Borromean windows of ABCD and its parts, in Morse wells

Particles move in the three-dimensional continuum at zero total momentum, with H = Σkᵢpᵢ² + gΣxᵢⱼ v(rᵢⱼ), p = −i∇ and v(r) = 2 exp(−2r) − exp(−r). Here k = ħ²/2m is 1/4 for A, 1 for B, 1/10 for C and 1 for D, and x is 1 for AB, 0.28 for AC, 0.7 for AD, 0.7 for BC, 0 for BD and 0 for CD. For ABC, ABD, ACD and ABCD, numbered as written, bound the critical g above which H has negative spectrum. Which can be bound while none of their parts is?

Bounds are rounded outwards (lower ones down, upper ones up), which can only narrow a proved window. The table's ratios come from the printed bounds, and are also rounded outwards.

Counting nodes at zero energy shows that p² + gv first binds at g₀ ∈ [2.3818, 2.3819]. So a pair binds at g₀(kᵢ + kⱼ)/x, which is in [2.977, 2.978] for AB, [2.977, 2.978] for AC, [4.253, 4.254] for AD and [3.742, 3.743] for BC.
If the kinetic energy T is at least Σaᵢⱼpᵢⱼ², with each pᵢⱼ conjugate to rᵢⱼ, then H ≥ 0 for g ≤ g₀ min(a/x). The naive shares (kᵢ + kⱼ)/(number of bodies − 1) drop each pair's overall motion, and Hall and Post's (kᵢ + kⱼ)(mᵢ + mⱼ)/Σm do not. Better still, take a simplex with squared edges Dᵢⱼ, put (Dⱼₗ − Dᵢₗ)/2Dᵢⱼ of each spectator's pₗ into pᵢⱼ, match T whenever pᵢ = −pⱼ and the rest vanish, and tune D until a is nearly proportional to x. Shares and their equations are exact rationals, used unrounded, and decimals of a/x are rounded down. In the other direction, a trial state has negative energy above g = ⟨T⟩/⟨−Σxv⟩.

ABC. For AB, AC and BC, the naive a/x = (5/8, 5/8, 11/14) gives 1.488, and Hall and Post's (5/12, 7/6, 1.152) gives only 0.992. Edges D₁₂ = 41, D₁₃ = 22 and D₂₃ = 40 give p₁₂ = (p₁ − p₂)/2 + (9/41)p₃, p₁₃ = (p₁ − p₃)/2 − (1/44)p₂ and p₂₃ = (p₂ − p₃)/2 − (19/80)p₁. Matching needs
a₁₂ + 0.2732 a₁₃ + 0.5439 a₂₃ ≈ 1.25
0.0787 a₁₂ + a₁₃ + 0.0689 a₂₃ ≈ 0.35
0.5177 a₁₂ + 0.2278 a₁₃ + a₂₃ ≈ 1.1
so T ≈ 0.8570 p₁₂² + 0.2411 p₁₃² + 0.6014 p₂₃². Now a/x ≥ (0.8570, 0.8612, 0.8591), and nothing binds up to 2.041.

ABD. For AB and AD, the naive a/x = (5/8, 25/28) gives 1.488, and Hall and Post's (25/24, 1.488) gives 2.481. Better, D's motion relative to AB has the kinetic coefficient 6/5, which its own pairs can share, and that holds them unbound up to g₀ × (6/5)/0.7 ≥ 4.083. So AB's bound, 2.977, applies to ABD too.

ACD. For AC and AD, the naive a/x = (5/8, 25/28) gives 1.488, and Hall and Post's (7/6, 25/42) gives only 1.417. Better, D's motion relative to AC has the kinetic coefficient 15/14, which its own pairs can share, and that holds them unbound up to g₀ × (15/14)/0.7 ≥ 3.645. So AC's bound, 2.977, applies to ACD too.

ABCD. For AB, AC, AD and BC, the naive a/x = (5/12, 5/12, 25/42, 11/21) gives 0.992, and Hall and Post's (0.3906, 35/32, 0.5580, 1.080) gives only 0.930. Better, D's motion relative to ABC has the kinetic coefficient 16/15, which its own pairs can share, and that holds them unbound up to g₀ × (16/15)/0.7 ≥ 3.629. So ABC's bound, 2.041, applies to ABCD too.

Sums of correlated Gaussians (their number and time in brackets) give upper bounds. A cluster also has negative spectrum once any part of it does, which gives the better upper bound 2.978 for ABD (from AB), 2.978 for ACD (from AC) and 2.440 for ABCD (from ABC). The last column is the critical g relative to the g at which one of the cluster's pairs first binds, so it is at most 1.
cluster | critical g ≥ | ≤, small basis | ≤, large basis | ratio
ABC | 2.041 | 2.469 (8, 0.1 s) | 2.440 (32, 1.1 s) | [0.685, 0.820]
ABD | 2.977 | 3.030 (8, 0.09 s) | 2.986 (32, 1.0 s) | [0.999, 1.000]
ACD | 2.977 | 3.088 (8, 0.1 s) | 2.996 (32, 1.1 s) | [0.999, 1.000]
ABCD | 2.041 | 2.469 (10, 0.2 s) | 2.441 (48, 4.4 s) | [0.685, 0.820]
ABC is bound with no bound part for 2.440 < g ≤ 2.977. ABD has exactly the critical g of AB, and so no window. ACD has exactly the critical g of AC, and so no window. ABCD has exactly the critical g of ABC, and so no window.